Ground state of 5 logarithmic charges on the half-line x > 0 beside 1 fixed charge

5 classical unit charges move on the half-line x > 0, with the pair energy −ln|x − x′|. Each also has the energy U(x) = (1/2)x − (1/2) ln|x|, from a uniform field and a charge 1/2 fixed at 0. Find the lowest energy E₀, and how close small clusters come to it from below.

Bounds are rounded outwards (lower ones down, upper ones up). Gaps come from the printed bounds.

With the order fixed, every term is convex, so the energy lies above its tangent plane and a stationary point is that sector's minimum. Following Stieltjes, let y = Π(x − x_i). The force on x_i from the other mobile charges is y″/(2y′), and must equal U′ = 1/2 − (1/2)/x. So xy″ + (−x + 1)y′ vanishes at all 5 zeros of y, and is a multiple of y. The leading power fixes the factor as −5.

The operator acts as x ↦ −x + 1, x² ↦ −2x² + 4x, x³ ↦ −3x³ + 9x², x⁴ ↦ −4x⁴ + 16x³, x⁵ ↦ −5x⁵ + 25x⁴. Matching powers from the top, each coefficient is the one before times −25, −8, −3, −1, −1/5, so y is proportional to the Laguerre polynomial x⁵ − 25x⁴ + 200x³ − 600x² + 600x − 120, with zeros at 0.264, 1.413, 3.596, 7.086, 12.641.

The energy needs only symmetric functions. The discriminant Π(x_i − x_j)² is 2¹⁷·3⁵·5⁹, while |y(0)| = 2³·3·5 and Σx = 25. So
E₀ = 12.5 − 10 ln 2 − 3 ln 3 − 5 ln 5,
which lies between −5.774499 and −5.774498.

Cluster bounds, for comparison. Averaging over all subsets of m charges, E is 20/(m(m − 1)) times the mean energy of a subset in the weaker field tU, with t = (m − 1)/4. The same equation gives a subset's minimum. The last column is the gap per pair, relative to the unit coupling.
m | t | polynomial | best positions | minimum | factor | lower bound | gap
2 | 1/4 | x² − 10x + 5 | 0.528, 9.472 | −1.14219 | 10 | −11.422 | 56%
3 | 1/2 | x³ − 15x² + 45x − 15 | 0.38, 3.569, 11.051 | −2.46654 | 10/3 | −8.222 | 24%
4 | 3/4 | 9x⁴ − 180x³ + 990x² − 1540x + 385 | 0.307, 2.056, 5.644, 11.993 | −4.02230 | 5/3 | −6.704 | 9.3%